Boundary terms in a cluster bound for the spinless t–V model on a branched chain with four sites per cell at n = 1/2

Spinless fermions move on an infinite one-dimensional lattice with sites A, B, C and D in each cell. Each cell's bonds, with the far end's cell offset in brackets, are of three types:
  α: A–C
  β: B–D
  γ: C–D, B–C(1)
Coordination numbers are 1 for A, 2 for B and D, and 3 for C.

  H = Σ_bonds [−t T_ij + V q_i q_j],

with T_ij = c†_i c_j + h.c. and q_i = n_i − ½. Here t = 1 and V = 3. There are n = 1/2 fermions per site, or 2 per cell, and e is the ground-state energy per site.

Take the cluster A0 B0 C0 D0 A1 B1 C1 D1, with sites numbered 1 to 8 in that order. Sites are named by position, so B1 is site B of cell 1. Which equalities between the means of equivalent operators raise its lower bound on e most, starting from equal weights?

Bounds are rounded outwards (lower ones down, upper ones up). Gaps and percentages come from the printed numbers.

Averaging a ground state over the lattice's symmetries keeps its energy and gives equivalent terms equal means. The equivalent sites are B ~ D. So if a cluster operator h has the same total coefficient, for each type of term, as one cell of H, then 4e = ⟨h⟩, which is at least the lowest level λ of h over all sectors of particle number. Particle–hole symmetry makes a chemical potential unnecessary. A cluster's means refer to the lowest state of h, or to a mixture if there are several. The cluster has the bonds α 13 57, β 24 68, γ 27 34 78. Equal weights give
  h = −0.5(T_13 + T_24 + T_57 + T_68) − (2/3)(T_27 + T_34 + T_78) + 1.5(q_1 q_3 + q_2 q_4 + q_5 q_7 + q_6 q_8) + 2(q_2 q_7 + q_3 q_4 + q_7 q_8),
and e ≥ −1.0768. The largest sector has 70 states. Some of the means that should agree are (uncertified)
  T_13 0.731, T_57 0.617;
  T_24 0.604, T_68 0.816;
  q_2 q_4 −0.188, q_6 q_8 −0.229;
  T_27 0.413, T_34 0.483, T_78 0.339;
  q_2 q_7 −0.149, q_3 q_4 −0.156, q_7 q_8 −0.128.

Upper bounds come from trial states. Uncorrelated sites, filled at random, have energy 0. A Hartree–Fock state in a doubled cell (densities that differ by up to 0.80 on equivalent sites) gives e ≤ −0.9966. A matrix-product state of bond dimension 16 gives e ≤ −1.0224. A gap is the distance from a lower bound to −1.0224, relative to the energy 1.0224 gained over the uncorrelated sites.

If operators F and G are equivalent in the lattice, a multiple of F − G may be added to h, and the best one forces ⟨F⟩ = ⟨G⟩. For the five types of operator whose means disagree most, among simple ones on up to three orbitals, imposing just the most violated relation gives
  T_68 − T_24, with mean 0.212: e ≥ −1.0697;
  T_34 − T_78, with mean 0.144: e ≥ −1.0744;
  T_13 − T_57, with mean 0.114: e ≥ −1.0745;
  T_48 − T_26, with mean 0.050: e ≥ −1.0765;
  T_45 − T_12, with mean 0.049: e ≥ −1.0765.
Each step below makes such trials and keeps the best, reoptimizing all coefficients. An arrow is a translation, and ~ another symmetry.
step | F | G | their sites | ⟨F⟩, ⟨G⟩ before | both after | lower bound | its rise as a share of the starting gap
1 | T_68 | T_24 | B1 D1 → B0 D0 | 0.816, 0.604 | 0.704 | −1.0697 | 13%
2 | q_4 q_5 | q_5 q_6 | D0 A1 ~ A1 B1 | −0.108, −0.166 | −0.133 | −1.0578 | 22%
3 | T_13 | T_57 | A0 C0 → A1 C1 | 0.818, 0.623 | 0.700 | −1.0500 | 14%
4 | q_7 q_8 | q_3 q_4 | C1 D1 → C0 D0 | −0.122, −0.149 | −0.134 | −1.0469 | 5.7%
5 | q_2 T_67 | q_8 T_47 | B0 B1 C1 ~ D1 D0 C1 | 0.034, 0.006 | 0.021 | −1.0456 | 2.4%
6 | q_1 T_23 | q_5 T_47 | A0 B0 C0 ~ A1 D0 C1 | 0.093, 0.068 | 0.080 | −1.0448 | 1.5%
7 | q_5 q_7 | q_1 q_3 | A1 C1 → A0 C0 | −0.206, −0.228 | −0.215 | −1.0402 | 8.5%
8 | T_34 | T_78 | C0 D0 → C1 D1 | 0.373, 0.278 | 0.328 | −1.0380 | 4.0%
9 | q_3 q_5 | q_1 q_7 | C0 A1 ~ A0 C1 | 0.107, 0.092 | 0.098 | −1.0372 | 1.5%

At step 7 the largest mismatch, 0.057 between T_12 and T_45, would have gained 0.0009, against 0.0046 for the one kept. Steps 2, 5, 6 and 9 bring in operators that h did not contain. Rounded to three decimals, the final certificate adds to h
  0.406(T_68 − T_24) + 1.629(q_4 q_5 − q_5 q_6) + 0.421(T_13 − T_57) + 0.732(q_7 q_8 − q_3 q_4) + 0.508(q_2 T_67 − q_8 T_47) + 0.38(q_1 T_23 − q_5 T_47) + 1.599(q_5 q_7 − q_1 q_3) + 0.214(T_34 − T_78) + 0.385(q_3 q_5 − q_1 q_7).
With 0, 1, 2, … fermions the lowest levels are about 3.00, −1.55, −4.115, −4.149, −4.149, −4.149, −4.115, −1.55, 3.00. The proved minimum gives e ≥ −4.1487/4 ≥ −1.0372.

Optimizing the weights of H's terms imposes 8 relations and gives −1.0364. Whole families add to that:
family | more relations | lower bound | share of that gap closed
+ q_i q_j | 8 | −1.0340 | 17%
+ q_k T_ij | 22 | −1.0343 | 15%
+ T_ij | 3 | −1.0349 | 11%
+ the families on up to two orbitals together | 11 | −1.0336 | 20%
+ the families on up to three orbitals together | 33 | −1.0336 | 20%
The single families' largest mismatches at the optimized weights are q_1 q_2 −0.110 against q_5 q_6 −0.132; q_6 T_58 0.084 against q_2 T_14 0.063; T_12 −0.170 against T_56 −0.266.
The last row took 0.2 s from a warm start, and the nine chosen relations reach 92% of its gain over their starting point.

The gap 0.0112 of the best bound splits among the terms of H by the difference of their uncertified means:
term | coefficient per site | mean in the bound | in the best trial state | part of the gap
T_ij on α bonds | −0.25 | 0.7003 | 0.7413 | −0.0103
q_i q_j on α bonds | 0.75 | −0.2162 | −0.2180 | −0.0014
T_ij on β bonds | −0.25 | 0.7296 | 0.7589 | −0.0073
q_i q_j on β bonds | 0.75 | −0.2207 | −0.2203 | 0.0003
T_ij on γ bonds | −0.5 | 0.3048 | 0.2918 | 0.0065
q_i q_j on γ bonds | 1.5 | −0.1307 | −0.1152 | 0.0233
These approximate parts add up to 0.0111.

Result: −1.0336 ≤ e ≤ −1.0224, a gap of 1.1%. The lower bound comes from adding the families on up to two orbitals together, by a separate certificate that is not shown. The best mean-field energy found, −0.9966, is too high by 0.0258 to 0.0370.